Building the Kantorovich potential of three electrons on 9 sites of a kagome lattice

A finite lattice model has three electrons, at most one per site. Along two unit vectors at 60°, the sites are A (3,0), B (1,1), C (2,1), D (3,1), E (1,2), F (0,3), G (1,3), H (2,3), J (1,4):

     A
  B C D
   E
  F G H
     J

The screened pair energy 100 exp(−r/2)/r is rounded to w = 61, 24, 18, 10, 7, 5 at squared distances r² = 1, 3, 4, 7, 9, 12. The mean occupations are ρ = A 0.35, B 0.45, C 0.45, D 0.4, E 0.25, F 0.2, G 0.45, H 0.2, J 0.25. A plan is a mixture of configurations (lists of occupied sites) with these means, and V is the least mean repulsion of any plan. No quantum state with these occupations has less.

The pair energies are
   B  C  D  E  F  G  H  J
A 24 61 61 18  7 10 10  5
B    61 18 61 24 18 10  7
C       61 61 18 24 18 10
D          24 10 18 24 10
E             61 61 24 18
F                61 18 24
G                   61 61
H                      61

Given any potential u on the sites, call a configuration's repulsion minus its sum of u its net energy. If c is the lowest of the 84 net energies, averaging gives V ≥ c + Σ u_i ρ_i. Start from u = 0. The lowest configurations are AFH, BDJ, so V ≥ c = 7 + 10 + 18 = 35.

If every lowest configuration has at most k electrons in a set S, but ρ(S) > k, raising u on S by δ gains δ(ρ(S) − k), until a fuller configuration ties. Each step scans many sets for an S with a large gain. It lists the configurations that are lowest, then one that ties with them soonest and its present net energy. A site written twice counts double, and is raised by 2δ.
1. S = CG has ρ = 0.9 but gets none from AFH, BDJ. ABG has 1 there, at 52, so δ = 17. Now u = (0, 0, 17, 0, 0, 0, 17, 0, 0), c = 35, V ≥ 50.3.
2. S = ACD has ρ = 1.2 but gets 1 from ABG, AFH, BDJ, CFJ. ACJ has 2 there, at 76 − 17 = 59, so δ = 24. Now u = (24, 0, 41, 24, 0, 0, 17, 0, 0), c = 11, V ≥ 55.1.
3. S = BCE has ρ = 1.15 but gets at most 1 from ABG, ACJ, AFH, BDJ, CFJ. BCJ has 2 there, at 78 − 41 = 37, so δ = 26. Now u = (24, 26, 67, 24, 26, 0, 17, 0, 0), c = −15, V ≥ 59.
4. S = E has ρ = 0.25 but gets none from ABG, ACJ, BCJ, BDJ, CFJ. AEJ has 1 there, at 41 − 24 − 26 = −9, so δ = 6. Now u = (24, 26, 67, 24, 32, 0, 17, 0, 0), c = −15, V ≥ 60.5.
5. S = CDEGH has ρ = 1.75 but gets 1 from ABG, ACJ, AEJ, BCJ, BDJ, CFJ. ACG has 2 there, at 95 − 24 − 67 − 17 = −13, so δ = 2. Now u = (24, 26, 69, 26, 34, 0, 19, 2, 0), c = −17, V ≥ 62.
6. S = ABCDEF has ρ = 2.1 but gets 2 from ABG, ACG, ACJ, AEJ, BCJ, BDG, BDJ, CFH, CFJ. ACF has 3 there, at 86 − 24 − 69 = −7, so δ = 10. Now u = (34, 36, 79, 36, 44, 10, 19, 2, 0), c = −37, V ≥ 63.
7. S = ABCDEH has ρ = 2.1 but gets at most 2 from ABG, ACF, ACG, ACJ, AEJ, BCJ, BDG, BDJ, CFH, CFJ. ABH has 3 there, at 44 − 34 − 36 − 2 = −28, so δ = 9. Now u = (43, 45, 88, 45, 53, 10, 19, 11, 0), c = −55, V ≥ 63.9.
8. S = CDE has ρ = 1.1 but gets at most 1 from ABG, ABH, ACF, ACG, ACJ, AEH, AEJ, BCH, BCJ, BDG, BDJ, CFH. CDF has 2 there, at 89 − 88 − 45 − 10 = −54, so δ = 1. Now u = (43, 45, 89, 46, 54, 10, 19, 11, 0), c = −56, V ≥ 64.
9. S = BCEEFG has ρ = 2.05 but gets at most 2 from ACF, ACG, ACJ, AEH, AEJ, BCH, BCJ, BDG, BDJ, CDF, CFH. CEJ has 3 there, at 89 − 89 − 54 = −54, so δ = 2. Now u = (43, 47, 91, 46, 58, 12, 21, 11, 0), c = −60, V ≥ 64.1.

The lowest configurations can now be mixed into ρ, and such a plan attains the bound:
probability | configuration | repulsion | sum of u
0.35 | BDG | 18 + 18 + 18 = 54 | 114
0.1 | ACG | 61 + 10 + 24 = 95 | 155
0.1 | AEH | 18 + 10 + 24 = 52 | 112
0.1 | AEJ | 18 + 5 + 18 = 41 | 101
0.1 | BCJ | 61 + 7 + 10 = 78 | 138
0.1 | CFH | 18 + 18 + 18 = 54 | 114
0.05 | ACF | 61 + 7 + 18 = 86 | 146
0.05 | CDF | 61 + 18 + 10 = 89 | 149
0.05 | CEJ | 61 + 10 + 18 = 89 | 149
Hence V = 0.35·54 + 0.1·95 + 0.1·52 + 0.1·41 + 0.1·78 + 0.1·54 + 0.05·86 + 0.05·89 + 0.05·89 = 64.1, which is 64.03 below the mean field, Σ_{i<j} w_ij ρ_i ρ_j = 128.13. Relative to that 64.03, the gap was 45% initially, 14% after step 2, 3.3% after step 5, 0.31% after step 7 and 0.16% after step 8.